How many s, p, d, f and g electrons does Np²⁺ have?

The neptunium ion Np²⁺ has 91 electrons and a fixed nucleus, with H = Σᵢ(−½∇ᵢ² − 93/rᵢ) + W (continuum, nonrelativistic, atomic units), where W sums 1/rᵢⱼ over 4095 pairs. Let n count the electrons with orbital angular momentum l. Bound ⟨n⟩ in an exact ground state, of energy E.

Bounds are rounded outwards (lower ones down, upper ones up). The gap and percentages come from the printed numbers.

The Hartree–Fock determinant [Rn] 5f⁵ ⁶H° gives E ≤ −26331. So for any number t, a lower bound L on H + tn gives, in the ground state, t⟨n⟩ ≥ L − E ≥ L + 26331. Smearing the 91 electrons to Gaussians of width s lowers their repulsion, and their difference from a screening charge (charges q shaped like exp(−r²/a²)) has a positive Coulomb energy. Dropping that square gives Onsager's inequality W ≥ Σᵢu(rᵢ) − D, with u(r) = maxₛ[Σq erf(r/√(a² + s²))/r − 1/(√(2π)s)] and D = ΣΣqq′/√(π(a² + a′²)). That leaves independent electrons, whose lowest levels we add up. At t = 0, (q, a) = (3.8, 0.023), (15.9, 0.086), (38.3, 0.27), (31.3, 0.87) gives D ≤ 10118.22 (the unrounded sum of self-energies near 250, 1173, 2167, 449 and cross terms near 766, 606, 154, 2425, 642, 1485). At a few radii, with one term for each Gaussian and the smeared electron's self-energy last, adding the terms as rounded:

r | best s | u(r) | screened charge 93 − ru
0.01 | 0.012 | 157 + 206 + 160 + 41 − 33 = 531 | 87.7
0.03 | 0.017 | 109 + 197 + 159 + 41 − 23 = 483 | 78.5
0.1 | 0.035 | 38.0 + 138.7 + 151.9 + 40.4 − 11.4 = 357.6 | 57.2
0.3 | 0.083 | 12.7 + 53.0 + 110.7 + 38.9 − 4.8 = 210.5 | 29.9
1 | 0.30 | 3.80 + 15.90 + 38.28 + 27.41 − 1.33 = 84.06 | 8.9
3 | 1.2 | 1.27 + 5.30 + 12.76 + 10.39 − 0.33 = 29.39 | 4.8

Lower bounds on the filled levels of −½∇² − 93/r + u are 1s² −3809.05, 2s² −668.24, 2p⁶ −648.81, 3s² −171.60, 3p⁶ −161.59, 3d¹⁰ −142.36, 4s² −44.82, 4p⁶ −40.09, 4d¹⁰ −31.14, 4f¹⁴ −18.71, 5s² −10.73, 5p⁶ −8.83, 5d¹⁰ −5.46, 6s² −2.49, 6p⁶ −1.97, 5f⁵ −1.59, so E ≥ −16641.09 − 10118.22 ≥ −26760. That gap, 429 or 1.6% of the upper bound's size, gets divided by t, so t can't be small, while a large t distorts the atom.

The term tn shifts every level of one l by t, so t > 0 bounds the count from below and t < 0 from above. Each time the screening is refitted and the levels are refilled. An l that the determinant leaves empty is only lowered. The table has the best t tried from a round series, and, if that gives information, a smaller and a larger one.

l | t | L | count
s | 100 | −26052 | ≥ 2.7
s | 200 | −25505 | ≥ 4.1
s | 500 | −24305 | ≥ 4.0
s | −20 | −27252 | ≤ 46.1
s | −50 | −28414 | ≤ 41.7
s | −100 | −30979 | ≤ 46.5
p | 70 | −25621 | ≥ 10.1
p | 150 | −24661 | ≥ 11.1
p | 300 | −23605 | ≥ 9.0
p | −20 | −27589 | ≤ 62.9
p | −50 | −29159 | ≤ 56.6
p | −100 | −32492 | ≤ 61.7
d | 70 | −25652 | ≥ 9.7
d | 150 | −24852 | ≥ 9.8
d | 300 | −24629 | ≥ 5.6
d | −20 | −27663 | ≤ 66.6
d | −50 | −29372 | ≤ 60.9
d | −100 | −32807 | ≤ 64.8
f | 3000 | −26380 | ≥ −0.1 (no information)
f | −20 | −27505 | ≤ 58.7
f | −50 | −28922 | ≤ 51.9
f | −100 | −31953 | ≤ 56.3
g | −15 | −27004 | ≤ 44.9
g | −30 | −27471 | ≤ 38.0
g | −70 | −29300 | ≤ 42.5

With the s levels raised by 200, (q, a) = (3.5, 0.022), (14.3, 0.08), (34.9, 0.25), (36.8, 0.81) gives D ≤ 9846.27 and, per electron, the lower bounds 1s² −3616.23, 2p⁶ −655.97, 2s² −475.27, 3p⁶ −167.12, 3d¹⁰ −148.34, 4p⁶ −42.99, 4d¹⁰ −34.12, 4f¹⁴ −21.90, 5p⁶ −9.31, 5d¹⁰ −5.82, 6p⁶ −1.90, 5f¹³ −1.67, so H + tn ≥ −15657.85 − 9846.27 ≥ −25505. Compared with t = 0, the filling has 8 more in 5f, with 2 fewer in 3s, 2 fewer in 4s, 2 fewer in 5s and 2 fewer in 6s. Hence the s count is ≥ (−25505 + 26331)/200 ≥ 4.1.

With the p levels raised by 150, (q, a) = (3.7, 0.023), (14.4, 0.083), (33.5, 0.24), (37, 0.85) gives D ≤ 9632.91 and, per electron, the lower bounds 1s² −3819.83, 2s² −677.30, 2p⁶ −508.12, 3s² −179.26, 3d¹⁰ −150.33, 4s² −51.04, 4d¹⁰ −37.43, 4f¹⁴ −25.09, 3p⁶ −19.35, 5s² −13.69, 5d¹⁰ −8.03, 5f¹⁴ −3.50, 6s² −3.34, 6d⁹ −1.76, so H + tn ≥ −15027.74 − 9632.91 ≥ −24661. Compared with t = 0, the filling has 9 more in 5f and 9 more in 6d, with 6 fewer in 4p, 6 fewer in 5p and 6 fewer in 6p. Hence the p count is ≥ (−24661 + 26331)/150 ≥ 11.1.

With the d levels lowered by 50, (q, a) = (4.7, 0.026), (19.5, 0.098), (30.7, 0.33), (32.5, 1.7) gives D ≤ 7919.72 and, per electron, the lower bounds 1s² −3845.48, 2s² −705.59, 2p⁶ −685.63, 3d¹⁰ −229.92, 3s² −208.67, 3p⁶ −198.74, 4d¹⁰ −111.55, 4s² −74.64, 5d¹⁰ −74.01, 4p⁶ −70.03, 6d¹⁰ −59.64, 7d¹⁰ −53.59, 8d¹⁰ −51.54, 9d⁵ −50.91, so H + tn ≥ −21452.21 − 7919.72 ≥ −29372. Compared with t = 0, the filling has 10 more in 6d, 10 more in 7d, 10 more in 8d and 5 more in 9d, with 14 fewer in 4f, 2 fewer in 5s, 6 fewer in 5p, 5 fewer in 5f, 2 fewer in 6s and 6 fewer in 6p. Hence the d count is ≤ (−29372 + 26331)/(−50) ≤ 60.9.

Taking the best rows, and that each count lies between 0 and 91:

l | determinant | certified
s | 2 + 2 + 2 + 2 + 2 + 2 | 4.1 to 41.7
p | 6 + 6 + 6 + 6 + 6 | 11.1 to 56.6
d | 10 + 10 + 10 | 9.8 to 60.9
f | 14 + 5 | 0.0 to 51.9
g | 0 | 0.0 to 38.0

The lower bounds account for 25.0 of the 91 electrons, or 27%. The table shows a positive mean count for s, p and d, and leaves that open for f and g.